The lowest S level of three bosons on a centre of charge 18: Temple's bound with correlated Gaussians

Three identical spinless bosons of unit mass and charge −1 move around a fixed charge Z = 18. In the continuum and in atomic units, H = Σᵢ(pᵢ²/2 − 18/rᵢ) + Σᵢ<ⱼ 1/rᵢⱼ. The sector S has L = 0 and even parity, with multiplets at E₁ ≤ E₂ ≤ …. Enclose E₁.

Bounds and ranges are rounded outwards (lower ends down, upper ends up), with c and η rounded up, and ρ − U down. The tables' gaps and shares come from the printed numbers.

Without repulsion S begins with 1s³ at −486; 1s²2s at −364.5. With hydrogenic orbitals of charge ζ, the repulsion in 1s³ S is, in Slater integrals, 3F⁰(1s,1s) = (15/8)ζ ≤ 1.8750ζ. So E₁ ≤ (3/2)(ζ² − 36ζ) + 1.8750ζ, or −452.835 at ζ = 17.38. Temple's inequality needs a proved ρ ≤ E₂ above the trial energy U, and −364.5 already qualifies. Bazley's inequality 1/r₁₂ ≥ P(P r₁₂ P)⁻¹P gives solvable Hamiltonians below H, where P projects on pairs from a set of hydrogenic and compact Slater-type orbitals. All omitted orbitals of each l are lowered to the first of them (marked ≥) and feel no repulsion, so the lowest state that uses one is infinitely degenerate, and caps every bound.
orbitals | states | cap (core + omitted orbitals) | E₁ ≥ | E₂ ≥
no repulsion | – | – | −486 | −364.5
1s–2s | 4 | S + ≥3s at −333.53 | −460.59 | −349.97
1s–2s + 5 compact | 40 | S + ≥3s at −331.29 | −454.19 | −346.65
1s–2s + 14 compact | 290 | S + ≥3s at −331.12 | −453.66 | −345.90
1s–3s, 2p + 25 compact | 1374 | S + ≥4s at −323.19 | −453.47 | −345.70
We take ρ = −345.70.

Let ψ be a normalized sum of Gaussians exp(−Σ aᵢⱼ rᵢ·rⱼ), projected on S. Put U = ⟨H⟩, R = (H − U)ψ and σ = ‖R‖. No spectrum lies between E₁ and ρ, so ⟨(H − E₁)(H − ρ)⟩ ≥ 0, which is Temple's E₁ ≥ U − σ²/(ρ − U). Gaussians lack cusps, so it can pay to discount R at high momenta. Inserting a weight 1/(H + c) > 0 replaces σ² by (ρ + c)⟨R,(H + c)⁻¹R⟩. Split H into kinetic and potential energy, T + V. In this sector H ≥ −453.47, so a dilation gives 0.67T + V ≥ −453.47/0.67. Hence H + c ≥ 0.33(T + 40) for c = 691 ≥ 0.33 × 40 + 453.47/0.67. As (ρ + c)/0.33 ≤ 1050, the weighted bound is E₁ ≥ U − 1050η/(ρ − U), for any η ≥ ⟨R,(T + 40)⁻¹R⟩. In ball arithmetic, with gaps relative to a binding energy of about 140:
Gaussians | U | ρ − U | σ² | Temple | η | weighted | its gap | seconds
1 | −419.57 | 73.8 | 91000 | −1653 | 33.5 | −897 | 341% | 0.03
5 | −452.31 | 106 | 36300 | −795 | 0.814 | −460.38 | 5.8% | 0.2
20 | −453.043 | 107 | 6860 | −517.2 | 0.0115 | −453.156 | 0.081% | 1.8
60 | −453.05424 | 107 | 1300 | −465.3 | 2.05×10⁻⁴ | −453.05626 | 0.0014% | 4.7
150 | −453.054419 | 107 | 228 | −455.19 | 1.58×10⁻⁵ | −453.054575 | 0.00011% | 13
350 | −453.0544297 | 107 | 139 | −454.36 | 4.10×10⁻⁶ | −453.0544700 | 0.000029% | 47

To get η, use 1/(T + 40) ≤ 2.61 Σ t·exp(−tT) over t = 0.01, 0.001, …. For three of the bases, here is ⟨R,exp(−tT)R⟩ with its rounded share of the sum. At all smaller t it's replaced by σ².
t | five Gaussians | 60 Gaussians | 350 Gaussians
0.01 | 3.65 (12%) | 1.53×10⁻⁴ (2.0%) | 3.70×10⁻⁶ (2.4%)
0.001 | 74.2 (24%) | 0.00976 (12%) | 3.57×10⁻⁴ (23%)
10⁻⁴ | 886 (28%) | 0.242 (31%) | 0.00618 (39%)
10⁻⁵ | 8450 (27%) | 1.92 (25%) | 0.0312 (20%)
10⁻⁶ | 23800 (7.6%) | 12.4 (16%) | 0.143 (9.1%)
10⁻⁷ | – | 65.3 (8.3%) | 0.587 (3.7%)
10⁻⁸ | – | 324 (4.1%) | 2.01 (1.3%)
10⁻⁹ | – | – | 6.07 (0.39%)
the rest | 36300 (1.3%) | 1300 (1.8%) | 139 (0.99%)

The last bound loses 1050 × 4.10×10⁻⁶/107 = 4.02×10⁻⁵, where Temple's loses 139/107 = 1.30. Down the ladder the residual's effective kinetic energy σ²/η runs 2700, 45000, 600000, 6.3×10⁶, 1.4×10⁷, 3.4×10⁷, against ⟨T⟩ ≈ 453. The earlier U lie 1.0, 0.91, 0.99, 0.93 and 0.68 times their η above the last U, whereas the bound has to allow for an error of 9.81η. The weighted bound first beats the comparison's −453.47 at 20 Gaussians. Choosing the share of T and c afresh, the last gap would be 0.000033% with ρ = −364.5, 0.000030% with ρ = −349.97, 0.000029% with ρ = −346.65, 0.000029% with ρ = −345.90 and 0.000029% if ρ reached −345.50, a separate upper bound on E₂.

Thus −453.0544700 ≤ E₁ ≤ −453.0544297, with the lower bound from the weighted column at 350 Gaussians. The S continuum starts at the lowest S level of two bosons, which a separate calculation puts in [−312.907223, −312.907181]. So E₁ is bound by 140.147206 to 140.147289. By Eckart, at most (U − E₁)/(ρ − E₁) ≤ 4.03×10⁻⁵/107 ≤ 3.8×10⁻⁷ of ψ's weight is in other levels. Uncertified, ψ has ⟨rᵢ⟩ = 0.08697, ⟨rᵢⱼ⟩ = 0.1276, ⟨1/rᵢ⟩ = 17.375 and ⟨1/rᵢⱼ⟩ = 10.71, so ⟨V⟩ = −54 × 17.375 + 3 × 10.71 ≈ −906.1.

The same method at other charges:
Z | ρ without repulsion | ρ with Bazley's | Gaussians | U | η | weighted
4 | −18 | −14.26 | 350 | −17.29995119 | 5.35×10⁻⁷ | −17.29995812
6 | −40.5 | −34.61 | 350 | −43.55161306 | 8.05×10⁻⁷ | −43.55162178
10 | −112.5 | −102.31 | 350 | −132.0532414 | 1.72×10⁻⁶ | −132.0532606